Exactly solvable pieces for the spin-3/2 Heisenberg model on a six-coordinated hexagonal net, J = (1/2, −1, 1/3)

Spins 3/2 sit on an infinite six-coordinated hexagonal net. Its 3D cell has six sites (A1 to A6), and A2(0,0,−1) is A2 shifted by (0,0,−1) cells. Each cell's 18 bonds form three symmetry classes:
class 1, J₁ = 1/2: A1–A2(0,0,−1), A1–A5(1,0,1), A2–A6, A3–A4(0,0,−1), A3–A6(−1,0,1), A4–A5 (making chains)
class 2, J₂ = −1: A1–A2, A1–A5(1,0,0), A2–A6(0,0,1), A3–A4, A3–A6(−1,0,0), A4–A5(0,0,1) (making chains)
class 3, J₃ = 1/3: A1–A4, A1–A6(0,1,0), A2–A3, A2–A5(0,−1,1), A3–A5(0,−1,0), A4–A6(0,1,1) (making chains)
H = Σ J Sᵢ·Sⱼ counts each bond once, with ħ = 1. Bound the ground-state energy per site, e.

Decimal bounds are rounded outwards (lower ones down, upper ones up). Gaps and percentages come from the printed numbers.

Let cₖ be the mean of ⟨S·S⟩ over class k. The classes have 1, 1 and 1 bonds per site, so e = (1/2)c₁ − c₂ + (1/3)c₃. An operator inequality on a small piece, averaged over its symmetry copies, constrains c₁, c₂ and c₃ in any state. Minimizing e under such constraints gives a lower bound. A piece's sites are numbered as listed, and a sum of spins shares its letter with its quantum number.

Single bonds allow −15/4 ≤ c₁, c₂, c₃ ≤ 9/4, so e ≥ −43/8, with the optimum c = (−15/4, 9/4, −15/4).

Stars.
(a) On the three-arm star {A1, A4, A2(0,0,−1), A5(1,0,1)}, K = S₂+S₃+S₄ and T = S₁+K give S₁·K = (1/2)T(T+1) − (1/2)K(K+1) − 15/8, with minimum −33/4 at (K, T) = (9/2, 3) (next −27/4 at (7/2, 2), then −21/4 at (5/2, 1)). Its bonds 1–3, 1–4 (class 1) and 1–2 (class 3) give 2c₁ + c₃ ≥ −33/4, which the last optimum's −45/4 violates.
(b) On the four-arm star {A1, A4, A2(0,0,−1), A6(0,1,0), A5(1,0,1)}, K = S₂+S₃+S₄+S₅ and T = S₁+K give S₁·K = (1/2)T(T+1) − (1/2)K(K+1) − 15/8, with minimum −21/2 at (K, T) = (6, 9/2) (next −9 at (5, 7/2), then −15/2 at (4, 5/2)). Its bonds 1–3, 1–5 (class 1) and 1–2, 1–4 (class 3) give 2c₁ + 2c₃ ≥ −21/2, which the last optimum's −15 violates.
By c₂ ≤ 9/4, (a) and (b), e = (−c₂) + (1/6)(2c₁ + c₃) + (1/12)(2c₁ + 2c₃) ≥ −9/4 − 11/8 − 7/8 = −9/2, now at c = (−3, 9/4, −9/4).

Complete multipartite pieces gain nothing, as c = (−3, 9/4, −9/4) still satisfies both inequalities kept for these pieces: 2c₂ + 2c₃ ≥ −12, from equal weights on the square {A1, A3, A2, A4} (opposite corners first); and 2c₁ + 2c₂ ≥ −12, from equal weights on the square {A1, A6, A2, A2(0,0,−1)} (opposite corners first).

Trial states give upper bounds.
Put A3, A4 and A6 down and A1, A2 and A5 up, reversing with each step along the third axis. Then 6 of 6, 0 of 6 and 6 of 6 bonds are antiparallel, so c = (−9/4, 9/4, −9/4) and e ≤ −33/8 = −4.125.
On each antiparallel bond, with i up and j down, now apply exp(−2iθ SˣᵢSʸⱼ), and write s = sin θ, u = cos θ. These gates commute, and a partner of spin S shortens a site's mean spin by u^(2S). Summing 2S over a site's partners gives m = 12. With g = uᵐ⁻¹, a gated bond's ⟨S·S⟩ is multiplied by gᵢgⱼ + s(gᵢ + gⱼ), and any other's by u^(2S) for each partner that its ends don't share:
  c₁ = −(9/4)u²² − (9/2)su¹¹
  c₂ = (9/4)u²⁴
  c₃ = −(9/4)u²² − (9/2)su¹¹
At s = 0.04, c ≈ (−2.3891, 2.2072, −2.3891) and e ≤ −4.1981.

Each row keeps the pieces above it, except in the last column. Gaps run from the exact fractions above to the −4.1981 of the gated state, relative to its magnitude.
pieces added | inequalities kept for these pieces (the strongest for each left side) | e ≥ | gap | e ≥ from these and single bonds
single bonds | 6 | −5.3750 | 28% | −5.3750
stars | 16 | −4.5000 | 7.2% | −4.5000
complete multipartite pieces | 2 | −4.5000 | 7.2% | −5.3750
Of the inequalities kept in all rows together, 14 aren't printed above, as no bound in the table needs them.

So −4.5000 ≤ e ≤ −4.1981. The gated state leaves slack 0.0428 in c₂ ≤ 9/4, 1.0827 in (a) and 0.9436 in (b). Multiplied by 1, 1/6 and 1/12, that is 14%, 60% and 26% of the gap of 0.3019. With e ≤ −4.1981, single bonds and the lettered inequalities force c₁ ≤ −1.396; c₂ ≥ 1.948; c₃ ≤ −0.219.

Varying J₃ alone also uses:
  2c₃ ≥ −6, from equal weights on the two-arm star {A1, A4, A6(0,1,0)}
  2c₁ ≥ −6, from equal weights on the two-arm star {A1, A2(0,0,−1), A5(1,0,1)}
The bound is then a broken line:
J₃ | optimal c | e ≥
0 to 1/2 | (−3, 9/4, −9/4) | −15/4 − (9/4)J₃
1/2 to 2 | (−9/4, 9/4, −3) | −27/8 − 3J₃